Casimir inequalities for a spin-(2, ½, 1) Heisenberg strip with three sites, five squares and one pendant spin per cell

Each cell n ∈ ℤ has spins aₙ, bₙ and cₙ of lengths 2, ½ and 1 (ħ = 1), and

H = Σₙ [4 (aₙ·bₙ + aₙ·aₙ₊₁ + cₙ·cₙ₊₁) + 3 (aₙ·cₙ + cₙ·aₙ₊₂)].

Bound the ground-state energy per cell, e, in exact rationals by adding angular momenta.

Bounds and percentage ranges are rounded outwards (lower ends down, upper ends up), but a fraction's decimal after ≈ is rounded to the nearest. The gap and percentages come from the printed bounds.

Averaged over n, let x = ⟨aₙ·bₙ⟩, y = ⟨aₙ·cₙ + cₙ·aₙ₊₂⟩/2, z = ⟨aₙ·aₙ₊₁⟩ and u = ⟨cₙ·cₙ₊₁⟩, so that e = 4x + 6y + 4z + 4u. A block here is two groups of spins, with one coupling inside each and one between them. The pairs in a group of total length A add up to [A(A + 1) − Σs(s + 1)]/2, and groups of lengths A ≥ B have a scalar product in [−B(A + 1), AB]. A block's lowest level, averaged over its images under the lattice's symmetries, is a linear inequality on the means, and a linear program combines these.

Single bonds give x ≥ −3/2, y ≥ −3, z ≥ −6 and u ≥ −2, so e ≥ −6 − 18 − 24 − 8 = −56.

Blocks of three spins:
- c₁·(a₁ + a₃) ≥ −1×(4 + 1), so y ≥ −5/2 (the last optimum had −3).
- c₂·(c₁ + a₂) ≥ −1×(3 + 1), so y + u ≥ −4 (was −5).
- a₂·(a₁ + a₃) ≥ −2×(4 + 1), so z ≥ −5 (was −6).
Then e = 4x + 2y + 4(y + u) + 4z ≥ −6 − 5 − 16 − 20 = −47. An optimal point is x = −3/2, y = −5/2, z = −5, u = −3/2.

Blocks of four spins:
- a₂·(a₁ + b₂ + a₃) ≥ −2×(9/2 + 1), so x + 2z ≥ −11 (was −23/2).
- c₁·(a₁ + c₂ + a₃) ≥ −1×(5 + 1), so 2y + u ≥ −6 (was −13/2).
- c₂·(c₁ + a₂ + c₃) ≥ −1×(4 + 1), so y + 2u ≥ −5 (was −11/2).
Then e = 2x + 2(x + 2z) + (8/3)(2y + u) + (2/3)(y + 2u) ≥ −3 − 22 − 16 − 10/3 = −133/3 ≈ −44.3333. An optimal point is x = −3/2, y = −7/3, z = −19/4, u = −4/3.

Blocks of five spins:
- a₂·(a₁ + b₂ + c₂ + a₃) ≥ −2×(11/2 + 1), so x + y + 2z ≥ −13 (was −40/3).
- c₂·(c₁ + a₂ + c₃ + a₄) ≥ −1×(6 + 1), so y + u ≥ −7/2 (was −11/3).
Then e = 2x + 2(x + y + 2z) + 4(y + u) ≥ −3 − 26 − 14 = −43. An optimal point is x = −3/2, y = −2, z = −19/4, u = −3/2. Such blocks of six gain nothing in x, y, z and u alone.

All two-group blocks of up to six among nine consecutive spins (ordered a₁, b₁, c₁, a₂, …), with 18 unknowns, stay at −43.

From above, take products of blocks in which two groups at full length are coupled to their least total spin. The projection theorem gives the moments, and a bond between blocks has their product. Periods of 1, 2 and 3 cells were searched.
- Single spins, repeated every two cells: point a₁, b₂, c₂ up and b₁, c₁, a₂ down. Then x = −1, y = −2, z = −4 and u = −1, so e ≤ −36.
- Pairs: nothing lower was found.
- Up to five spins: nothing lower was found.

Numerically, weighted clusters of 8 spins certify e ≥ −41.845 (0.4 s for the best cluster tried), and a matrix-product state of bond dimension 32 certifies e ≤ −40.387 (2 s). The gap between the rational bounds −43 and −36 is 7.00, about 17% of |e| ≈ 40.387. By the numerical bounds, the rational lower bound's own error is 16 to 38% of that gap.

The matrix-product state has x = −1.257, y = −2.165, z = −4.422 and u = −1.170 (uncertified). Its excess over −43, which includes its own error, is the sum of each inequality's slack times its multiplier:

inequality | slack | multiplier | product
x ≥ −3/2 | 0.243 | 2 | 0.486
x + y + 2z ≥ −13 | 0.734 | 2 | 1.468
y + u ≥ −7/2 | 0.165 | 4 | 0.660

These products, from the rounded means, add up to 2.614.

With coupling J on the x, z and u bonds, e = Jx + 6y + Jz + Ju. Other blocks then matter too:
- a₃·(c₁ + a₂ + b₃ + c₃ + a₄) ≥ −2×(13/2 + 1), so x + 2y + 2z ≥ −15.

J | optimal x, y, z, u | e ≥
0 to 3 | −3/2, −5/2, −17/4, −1 | −15 − (27/4)J
3 to 12 | −3/2, −2, −19/4, −3/2 | −12 − (31/4)J